Forces and potentials from energy bounds for ¹Σg⁺, ³Σu⁺ and ¹Σu⁺ in two electrons on five charges 2/3 (line, R = 2.5 bohr)

Two electrons move in the continuum around fixed point charges: X(1), X(2), X(3), X(4) and X(5) lie on a line in that order, with spacing R, where R = 2.5. In atomic units Ĥ = h₁ + h₂ + 1/r₁₂, with h = −∇²/2 − (2/3)/r_X(1) − (2/3)/r_X(2) − (2/3)/r_X(3) − (2/3)/r_X(4) − (2/3)/r_X(5). Energies omit the Coulomb energy among the centres, 4·(4/9)/2.5 + 3·(4/9)/5 + 2·(4/9)/7.5 + (4/9)/10 ≈ 1.141. The point group is D∞h, of whose rotations about the z axis only multiples of 45° are used to sort the states. In each of the sectors ¹Σg⁺ (totally symmetric), ³Σu⁺ (transforming like z) and ¹Σu⁺, the levels are E₀ ≤ E₁ ≤ …, with each multiplet counted once. What does an enclosure of E₀ prove about the exact state?

Bounds are rounded outwards (lower ones and ρ down, upper ones up), and the factor 2λ + 2c − s is rounded up. Relative widths come from the printed numbers.

Certified lower bounds on the levels of h include −1.0456 (1σg), −0.9181 (1σu), −0.7736 (2σg) and −0.6123 (2σu). Their sums bound the levels of Ĥ, as the repulsion is positive. Bazley's projection, 1/r₁₂ ≥ (Q r₁₂ Q)⁻¹ with Q spanned by the pairs of 36 orbitals, restores part of it:

sector | some low configurations without repulsion | Bazley's E₀ ≥ | Bazley's E₁ ≥
¹Σg⁺ | (1σg)² −2.0912, (1σu)² −1.8362, 1σg 2σg −1.8192 | −1.7741 | −1.5746
³Σu⁺ | 1σg 1σu −1.9637, 1σu 2σg −1.6917, 1σg 2σu −1.6579 | −1.7495 | −1.4935
¹Σu⁺ | 1σg 1σu −1.9637, 1σu 2σg −1.6917, 1σg 2σu −1.6579 | −1.6282 | −1.4223

A normalized ψ of K correlated Gaussians has λ = ⟨Ĥ⟩ and r = (Ĥ − λ)ψ. Even with half its kinetic energy, h is certified to stay above −1.41. So with T the electrons' kinetic energy and any s > 0, Ĥ + c ≥ (T + s)/2 for c = 2.82 + s/2. Given ρ ≤ E₁ and μ ≥ ⟨r|(Ĥ + c)⁻¹|r⟩, the weighted Temple inequality bounds λ − E₀ by ε = μ(ρ + c)/(ρ − λ). Where Bazley's bound on E₀ is closer, ε is the distance to that. The part χ of ψ orthogonal to the exact state lies above ρ and has ⟨χ|Ĥ − E₀|χ⟩ ≤ ε, so ‖χ‖² ≤ b = ε/(ρ − λ) and ⟨χ|T|χ⟩ ≤ τ = 2ε + (2λ + 2c − s)b. By hydrogen's inequality ⟨χ|1/r|χ⟩ ≤ ‖χ‖‖∇χ‖, its 1/r₁₂ is at most √(bτ), and its Σ1/r over both electrons twice that. For an operator A ≥ 0, √⟨A⟩ obeys the triangle inequality, so the exact mean lies between the two values (√⟨ψ|A|ψ⟩ ± √⟨χ|A|χ⟩)², once the larger is divided by 1 − b. Each step is rounded outwards, with μ covering the rounding of λ, and each ± has one more unit in its last digit for the rounding of the root before it.

¹Σg⁺ has ρ = −1.575, s = 0.5 and c = 3.07. Some smaller bases give:

K | λ | μ | ε | b | τ | √(T in ψ) ± √τ | exact T
32 | −1.76997 | 0.00122 | 0.00413 | 0.0212 | 0.0530 | 0.770 ± 0.232 | [0.28, 1.03]
64 | −1.77038 | 0.000170 | 0.00131 | 0.00671 | 0.0168 | 0.770 ± 0.131 | [0.40, 0.82]
128 | −1.770444 | 1.74×10⁻⁵ | 0.000134 | 0.000686 | 0.00171 | 0.7701 ± 0.0415 | [0.53, 0.66]

At K = 256 (61 s), λ = −1.7704506 and μ = 1.59×10⁻⁶. Rounding up, ε = 0.0000122, b = 0.0000122/0.1954506 = 6.25×10⁻⁵, τ = 2·0.0000122 + 2.10·6.25×10⁻⁵ = 0.000156 and √(bτ) = 9.88×10⁻⁵.

A | mean in ψ | its root ± √(bound in χ) | exact mean | relative width
T | 0.59313 | 0.7701 ± 0.0126 | [0.573, 0.613] | 6.7%
1/r₁₂ | 0.233877 | 0.48361 ± 0.00995 | [0.224, 0.244] | 8.6%
Σ1/r_X(1) | 0.56072 | 0.7488 ± 0.0142 | [0.539, 0.583] | 7.8%
Σ1/r_X(2) | 0.92000 | 0.9592 ± 0.0142 | [0.893, 0.948] | 6.0%
Σ1/r_X(3) | 0.93473 | 0.9668 ± 0.0142 | [0.907, 0.963] | 6.0%

³Σu⁺ has ρ = −1.494, s = 0.5 and c = 3.07. Some smaller bases give:

K | λ | μ | ε | b | τ | √(T in ψ) ± √τ | exact T
32 | −1.74785 | 0.000862 | 0.00165 | 0.00650 | 0.0173 | 0.806 ± 0.133 | [0.45, 0.89]
64 | −1.748162 | 9.83×10⁻⁵ | 0.000610 | 0.00241 | 0.00641 | 0.8060 ± 0.0802 | [0.52, 0.79]
128 | −1.7481951 | 9.44×10⁻⁶ | 0.0000586 | 0.000231 | 0.000614 | 0.8060 ± 0.0249 | [0.610, 0.691]

At K = 256 (61 s), λ = −1.74819815 and μ = 9.42×10⁻⁷. Rounding up, ε = 0.00000585, b = 0.00000585/0.25419815 = 2.31×10⁻⁵, τ = 2·0.00000585 + 2.15·2.31×10⁻⁵ = 6.14×10⁻⁵ and √(bτ) = 3.77×10⁻⁵.

A | mean in ψ | its root ± √(bound in χ) | exact mean | relative width
T | 0.649717 | 0.80605 ± 0.00785 | [0.637, 0.663] | 4.0%
1/r₁₂ | 0.194370 | 0.44087 ± 0.00616 | [0.188, 0.200] | 6.2%
Σ1/r_X(1) | 0.600622 | 0.77500 ± 0.00870 | [0.587, 0.615] | 4.7%
Σ1/r_X(2) | 0.925034 | 0.96179 ± 0.00870 | [0.908, 0.942] | 3.7%
Σ1/r_X(3) | 0.837117 | 0.91494 ± 0.00870 | [0.821, 0.854] | 3.9%

¹Σu⁺ has ρ = −1.423, s = 0.5 and c = 3.07. Some smaller bases give:

K | λ | μ | ε | b | τ | √(T in ψ) ± √τ | exact T
32 | −1.6226 | 0.00165 | 0.0056 | 0.0281 | 0.0787 | 0.803 ± 0.282 | [0.27, 1.22]
64 | −1.62326 | 0.000225 | 0.00186 | 0.00929 | 0.0261 | 0.803 ± 0.163 | [0.40, 0.95]
128 | −1.623337 | 2.20×10⁻⁵ | 0.000181 | 0.000904 | 0.00254 | 0.8031 ± 0.0505 | [0.56, 0.73]

At K = 256 (58 s), λ = −1.6233444 and μ = 2.53×10⁻⁶. Rounding up, ε = 0.0000208, b = 0.0000208/0.2003444 = 0.000104, τ = 2·0.0000208 + 2.40·0.000104 = 0.000292 and √(bτ) = 0.000175.

A | mean in ψ | its root ± √(bound in χ) | exact mean | relative width
T | 0.64499 | 0.8031 ± 0.0172 | [0.617, 0.673] | 8.7%
1/r₁₂ | 0.25498 | 0.5050 ± 0.0134 | [0.241, 0.269] | 11%
Σ1/r_X(1) | 0.60364 | 0.7769 ± 0.0189 | [0.574, 0.634] | 9.9%
Σ1/r_X(2) | 0.78909 | 0.8883 ± 0.0189 | [0.755, 0.824] | 8.7%
Σ1/r_X(3) | 0.99950 | 0.9997 ± 0.0189 | [0.961, 1.038] | 7.7%

The total energy E is E₀ ∈ [λ − ε, λ] plus the centres' own [1.1407, 1.1408]. The virial theorem gives the force on a uniform stretch, −R dE/dR = E + ⟨T⟩:

state | E | E + ⟨T⟩ | dE/dR | the frame tends to
¹Σg⁺ | [−0.6298, −0.6296] | [−0.0568, −0.0166] | [0.006, 0.023] | shrink
³Σu⁺ | [−0.6076, −0.6073] | [0.0294, 0.0557] | [−0.023, −0.011] | expand
¹Σu⁺ | [−0.4827, −0.4825] | [0.1343, 0.1905] | [−0.077, −0.053] | expand

The exact means are ordered (with chains of overlapping ones in braces) as follows.
T: ¹Σg⁺ < {¹Σu⁺, ³Σu⁺}
1/r₁₂: ³Σu⁺ < {¹Σg⁺, ¹Σu⁺}
Σ1/r_X(1): {¹Σg⁺, ¹Σu⁺, ³Σu⁺}, where ¹Σg⁺ lies below ³Σu⁺
Σ1/r_X(2): ¹Σu⁺ < {¹Σg⁺, ³Σu⁺}
Σ1/r_X(3): ³Σu⁺ < {¹Σg⁺, ¹Σu⁺}